Size consistency of a 2-RDM bound: the π electrons of nitrosyl chloride, far from 4 electrons in 3 orbitals of dinitrogen tetroxide with its N4–O5 and N4–O6 bonds stretched to 1.60 Å

A. Nitrosyl chloride (ClNO, SMILES O=NCl). Bond lengths in Å: O–N 1.16. We keep 4 electrons in 3 atom-centred combinations of RHF/cc-pVDZ orbitals, and freeze the other 28. They are 1 = p(O), 2 = p(N), 3 = p(Cl).

B. Dinitrogen tetroxide (N₂O₄, SMILES O=[N+]([O-])[N+](=O)[O-], with its heavy atoms numbered from the left), with its N4–O5 and N4–O6 bonds stretched from 1.18 to 1.60 Å. We keep 4 electrons in 3 localized RHF/6-31G orbitals, and freeze the other 42. Filled in the mean field: 4 = p(O6), 5 = σ(O5–N4–O6). Empty: 6 = σ*(N4–O6).

H = Σ h_pq E_pq + ½ Σ (pq|rs)(E_pq E_rs − δ_qr E_ps), where E_pq = a_p†a_q + b_p†b_q, and a and b annihilate up and down electrons. Our bounds are for this finite model, defined by these rounded integrals, with h_pq = h_qp, (pq|rs) = (qp|rs) = (rs|pq) and all others zero. All energies are in millihartree.
h11 = −1586, h22 = −1552, h33 = −1458, h44 = −2088, h55 = −2066, h66 = −1926, h12 = −178, h13 = 3, h23 = −62, h45 = −27, h46 = −6, h56 = −195
(11|11) = 823, (11|22) = 403, (11|33) = 202, (22|22) = 758, (22|33) = 271, (33|33) = 530, (44|44) = 777, (44|55) = 372, (44|66) = 642, (55|55) = 564, (55|66) = 479, (66|66) = 700
(12|12) = 7, (23|23) = 2, (45|45) = 11, (46|46) = 32, (56|56) = 118
(11|12) = −9, (11|23) = −4, (22|12) = −8, (22|23) = −10, (33|12) = −1, (33|13) = 2, (44|45) = 4, (44|56) = 142, (55|45) = 2, (55|46) = 3, (55|56) = −74, (66|45) = 4, (66|46) = 1, (66|56) = 88
(45|46) = 16, (46|56) = −1

A and B are so far apart that they don't interact, but we treat them as one system, with one electron removed, so N = 7. Does the error of a lower bound add over the two, and how cheaply can we bound the energy E of the lowest doublet to within 0.7, using no density matrix that covers a whole molecule? The variational 2-RDM (two-electron reduced density matrix) lower bound, or bootstrap, is a semidefinite program. Its unknowns are the one- and two-body moments (expectation values), and it minimizes ⟨H⟩ under conditions that the true state meets. The moments that it finds, the minimizer, need not be those of any state. They can be taken real, and averaged over spin rotations, the changes of orbitals' signs that leave H unchanged and a common phase of A's orbitals. For an open shell, averaging over rotations makes the program smaller but the bound weaker. We start with the sum rules ⟨N⟩ = 7, ⟨E_pq N⟩ = 7⟨E_pq⟩ and ⟨S²⟩ = ¾, and with ⟨O†O⟩ ≥ 0 for every O that removes two electrons (the P condition), adds two (Q) or moves one (G). At each step we try further conditions, going on to larger ones, up to a limit, if none gains much. We shortlist them by their results, and from that list keep the cheapest that meets the target, or else the cheapest that gains at least half as much as the best.

For orbital 1, say, α1 = a1†a1, β1 = b1†b1, α1′ = 1 − α1, n1 = E11, m1 = 2 − n1, q1 = n1 − 1, S1 is its spin, and z1, s1 and d1 project on zero, single and double occupation. A configuration lists the number of electrons in each orbital. The upper bound comes from a trial state, here the lowest doublet eigenvector, at −9470.39. Its main configurations, with their weights rounded down, are 111220 68.9%, 201220 15.8%, 021220 10.2%, 102220 2.2%, 012220 0.71%, 120220 0.57%. Numbers are computed in floating point unless they are called proved. Proved bounds are rounded outwards. Unproved energies and gains can be off by 1 in their last digit, as we round them so that they add up. Working uses the printed numbers, an expectation value given without working uses the unrounded moments, and a 0 may be a small number rounded.

The best way to share the electrons is A with 3 electrons and spin ½, at −3957.32, and B with 4 electrons and spin 0, at −5513.07. On each alone, P, Q and G leave gaps of 0.48 and 0.00, which add up to 0.48. H has no terms that link A and B, so equally good minimizers can differ in the moments that do, and a difference or violation there may cost no energy.

Step 1. P, Q and G give −9512.28, which leaves a gap of 41.89. We show a few of the moments, rounded, in units of 10⁻³. We mostly pick ones that differ a lot from the trial state's, or that a test below depends on.
moment | meaning | trial state | minimizer
m4 | holes in p(O6) of B | 8 | 517
q3 | excess electrons in p(Cl) of A | 21 | 413
m4n6 | holes in p(O6) of B times electrons in σ*(N4–O6) of B | 17 | 287
m5n6 | holes in σ(O5–N4–O6) of B times electrons in σ*(N4–O6) of B | 29 | 114
q2q3 | excess electrons in p(N) of A times excess electrons in p(Cl) of A | −28 | −147
E32 | an electron from p(N) of A to p(Cl) of A | 203 | 319
E65 | an electron from σ(O5–N4–O6) of B to σ*(N4–O6) of B | 35 | 185
Against the trial state, the minimizer changes the terms of H that move no electrons by +5.1. Among the others, it saves most on moving an electron from σ(O5–N4–O6) of B to σ*(N4–O6) of B (−39.2), then an electron from p(N) of A to p(Cl) of A (−16.9).

From the trial state to the minimizer, A's mean number of electrons goes 3.0000 → 3.4287, its variance 0.0000 → 0.0556 and its squared spin 0.7500 → 0.3632. A's energy changes by −215.23, and B's by +173.34.

At each step we separately build a bound on each molecule's own energy, and may reserve a numbered test for one of them, even if other kinds of test promise more. To find the other numbered tests, we scan thousands of simple inequalities at the minimizer, and pick a few that it breaks, favouring short ones with a large estimated gain.

(1) An odd number of electrons in σ(O5–N4–O6) of B and σ*(N4–O6) of B leaves a net spin. With Y = 2 m4 + m5 − n6 − 1 and T = S5 + S6, Y + 2Tz is odd, so its square is at least 1, and averaging over rotations gives 3Y² + 4T² ≥ 3.
⟨Y²⟩ = ⟨1 − m5 + 3 n6 + 8 z4 + 2 z5 + 2 d6 + 4 m4m5 − 4 m4n6 − 2 m5n6⟩ = 1000 − 72 + 3(161) + 8(7) + 2(17) + 2(52) + 4(69) − 4(287) − 2(114) = 505
⟨T²⟩ = ⟨¾ s5 + ¾ s6 + 2 S5·S6⟩ = ¾(38) + ¾(56) + 2(−19) = 32.5
⟨3Y² + 4T² − 3⟩ = 3(505) + 4(32.5) − 3000 = −1355, which is impossible. The trial state gives 0.

(2) X = q1 + q2 + q3, the electrons in molecule A less 3, takes integer values, so X² ≥ X.
⟨X⟩ = ⟨q1 + q2 + q3⟩ = 91 + (−75) + 413 = 429
⟨X²⟩ = ⟨3 − s1 − s2 − s3 + 2 q1q2 + 2 q1q3 + 2 q2q3⟩ = 3000 − 738 − 688 − 583 + 2(−231) + 2(2) + 2(−147) = 239
⟨½X(X − 1)⟩ = ½(239) − ½(429) = −95, which is impossible. The trial state gives 0.

(3) Let F be the part of H on molecule B.
Diagonalizing it for each number of electrons and spin that can occur there, and rounding down to eighths, shows that F is at least: (0, 0) 0, (1, ½) −2208.625, (2, 0) −3881.125, (2, 1) −3805, (3, ½) −5014.125, (3, 3/2) −4748, (4, 0) −5513.125, (4, 1) −5402.625, (5, ½) −5344.5, (6, 0) −4469.
With X = n4 + n5 + n6 − 4, it follows that F ≥ L = −5513.125 − 499 X. This is a subsystem constraint.
As plain numbers, the minimizer has ⟨F⟩ = −5339.73 and ⟨X⟩ = −0.4287, so ⟨F − L⟩ = −5339.73 + 5513.125 + 499(−0.4287) ≈ −40.53, which is impossible. The trial state gives 0.06.

Erdahl's T1 condition is ⟨O†O + OO†⟩ ≥ 0 for any sum O of products of three annihilators. The three-body terms cancel. T2 is like T1, but for products of a creator followed by two annihilators. Braces limit O to some orbitals. Doublet or quartet limits O to that spin. We can ask that a few orbitals have a positive reduced density matrix, with only the electron numbers and spins that the other orbitals can complete. Its higher moments are new unknowns, shared with any other condition on those orbitals. The Brillouin conditions are ⟨[H, E_pq]⟩ = 0, which holds in any eigenstate.
A condition's cost is its number of Lagrange multipliers: one for an equation or inequality, and r(r + 1)/2 for each spin block with r rows, which makes 2034 for P, Q and G. Its least eigenvalue is that of its matrix at the current minimizer, in the moments' units, with a row for each distinct product of operators. Its gain is the rise in the bound when we add it and solve again. A density matrix has a row for each allowed state. Higher moments are chosen to make the least eigenvalue as large as possible, even where kept conditions share them.
We usually include T1 or T2 on one whole molecule, drawn at random. To search for good orbitals for another condition, we estimate the gains of many choices, solve with up to three of the most promising, and list the best. Other candidates may just take the orbitals of a numbered test. In all we solve with 20 conditions, and list 12.
condition | cost | least eigenvalue | gain
(1) alone | 1 | – | 19.76
(2) alone | 1 | – | 33.75
(3) alone | 1 | – | 34.40
density matrix of {5,6} | 15 | −0.06 | 0.00
Brillouin conditions | 15 | – | 0.00
(2) for every choice of orbitals | 20 | – | 33.75
T2 on {5,6} | 39 | −0.13 | 0.00
quartet T2 on {1,2,3} | 45 | −14 | 1.35
quartet T1 on {1,2,3,5,6} | 55 | −35 | 6.30
(1) for every choice of orbitals | 60 | – | 23.46
T1 on {1,2,3,4} | 220 | −35 | 21.24
T2 on {4,5,6} | 423 | −5.7 | 1.92
Nothing comes from the Brillouin conditions, since P, Q and G are the same in any orbitals, so that no rotation of the minimizer can lower its energy. We keep (3) alone, and the gap falls to 7.49.

Step 2. The unit is now 10⁻⁴.
moment | meaning | trial state | minimizer
m4 | holes in p(O6) of B | 83 | 3685
n6 | electrons in σ*(N4–O6) of B | 231 | 2482
S2·S3 | spin correlation of p(N) of A and p(Cl) of A | −594 | −1273
E65 | an electron from σ(O5–N4–O6) of B to σ*(N4–O6) of B | 348 | 1318
E31m1 | an electron from p(O) of A to p(Cl) of A, times holes in p(O) of A | 175 | −283

A's mean number of electrons goes 3.0000 → 3.2158, its variance 0.0000 → 0.0604 and its squared spin 0.7500 → 0.4671. A's energy changes by −115.10, and B's by +107.61.

(4) An odd number of electrons in molecule A leaves a net spin. With Y = q1 + q2 + q3 and T = S1 + S2 + S3, Y + 2Tz is odd, so 3Y² + 4T² ≥ 3.
⟨Y²⟩ = ⟨3 − s1 − s2 − s3 + 2 q1q2 + 2 q1q3 + 2 q2q3⟩ = 30000 − 7366 − 7038 − 7804 + 2(−2457) + 2(−53) + 2(−851) = 1070
⟨T²⟩ = ⟨¾ s1 + ¾ s2 + ¾ s3 + 2 S1·S2 + 2 S1·S3 + 2 S2·S3⟩ = ¾(7366) + ¾(7038) + ¾(7804) + 2(−4955) + 2(236) + 2(−1273) = 4672
⟨3Y² + 4T² − 3⟩ = 3(1070) + 4(4672) − 30000 = −8102, which is impossible. The trial state gives 0.

(5) This tests the amplitude for moving an electron from p(O) of A to p(Cl) of A with the T2 operators u = b1†a1a2, v = b1†a2a3 and w = b3†a1a2, writing (u,v) for ⟨u†v + vu†⟩.
(u,u) = ⟨α1β1′α2 + α1′β1α2′⟩ = ⟨½ s1 + ⅔ S1·S2⟩ = ½(7366) + ⅔(−4955) ≈ 380
(v,v) = ⟨β1′α2α3 + β1α2′α3′⟩ = ⟨¼ − ¼ q1q2 − ¼ q1q3 + ¼ q2q3 + ⅓ S1·S2 + ⅓ S1·S3 + ⅓ S2·S3⟩ = 2500 − ¼(−2457) − ¼(−53) + ¼(−851) + ⅓(−4955) + ⅓(236) + ⅓(−1273) ≈ 917
(w,w) = ⟨α1α2β3′ + α1′α2′β3⟩ = ⟨¼ + ¼ q1q2 − ¼ q1q3 − ¼ q2q3 + ⅓ S1·S2 + ⅓ S1·S3 + ⅓ S2·S3⟩ = 2500 + ¼(−2457) − ¼(−53) − ¼(−851) + ⅓(−4955) + ⅓(236) + ⅓(−1273) ≈ 114
(u,v) = ⟨a3†a1β1 − a3†a1α2⟩ = ⟨⅓ E31 − ½ E31m1 − ⅙ E31q2 + ⅙ E21E32⟩ = ⅓(−201) − ½(−283) − ⅙(−871) + ⅙(2377) ≈ 616
(u,w) = ⟨b3†b1 − b3†b1α1 − b3†b1α2⟩ = ⟨−⅓ E31 + ½ E31m1 − ⅓ E31q2 − ⅙ E21E32⟩ = −⅓(−201) + ½(−283) − ⅓(−871) − ⅙(2377) ≈ −180
(v,w) = ⟨a3†b3†b1a1⟩ = ⟨½ E31²⟩ = ½(−95) = −47.5
For O = 2u − v + w, (O,O) = 4(380) + 917 + 114 − 4(616) + 4(−180) − 2(−47.5) = −538, which is impossible. The trial state gives 337.

Three sets in braces give the orbitals for each of O's three factors. A triangle inequality says that the probabilities of an occupation pattern on three spin orbitals and of its opposite have a nonnegative sum.
We solve with 18 conditions, and list 12.
condition | cost | least eigenvalue | gain
(4) alone | 1 | – | 2.82
Brillouin conditions | 15 | – | 0.00
(2) for every choice of orbitals | 20 | – | 5.75
(4) for every choice of orbitals | 20 | – | 2.82
T1 on {1,2,3} | 37 | −338 | 7.43
T2 on {1,2} | 39 | 143 | 0.00
T2 on {1,3}†{2}{1,3} | 46 | −128 | 0.66
density matrix of {1,2,6} | 104 | −4.4 | 0.12
(5) for every choice of orbitals | 120 | – | 0.63
quartet T1 | 210 | −338 | 2.82
T1 on {1,2,3,5} | 220 | −338 | 7.43
all triangle inequalities | 440 | −338 | 2.85
We keep T1 on {1,2,3}, and the gap falls to 0.06.

In place of our additions, the density matrices of {1,2,3} and {4,5,6} would treat each molecule exactly, cost 208 and leave 0.00. Since H conserves A's number of electrons, we could also fix it with further sum rules, and take the least of the bounds for all possible numbers. For those nearest the trial state's, P, Q and G alone then give −8379.12 for 2, −9471.03 for 3 and −9442.86 for 4.

T2′ extends T2 by letting each of its two squares add its own single annihilators, on any of the same orbitals, to O.
Our two additions cost 38, and meet the target. Leaving out each addition in turn would lose 20.59 and 7.43. For comparison, P, Q and G would leave 3.50 with all of T1 at a cost of 2695, or 34.01 with all of T2′ at a cost of 30201.

For the member of the multiplet with Sz = S, which S₊ annihilates, instead of the average over rotations, P, Q and G alone would cost 5772 and leave an energy gap of 31.46.

For the conditions that we kept, the Lagrange multipliers write H as a constant plus terms with nonnegative expectation values (a sum-of-squares certificate, too long to print). Rounding them and the trial state, checking in exact arithmetic and rounding the result outwards proves −9470.45 ≤ E ≤ −9470.39.
Evaluating the certificate in the trial state shows where the remaining gap is, rounded so as to add up: 0.06 in (3). The other conditions have under 0.01 each.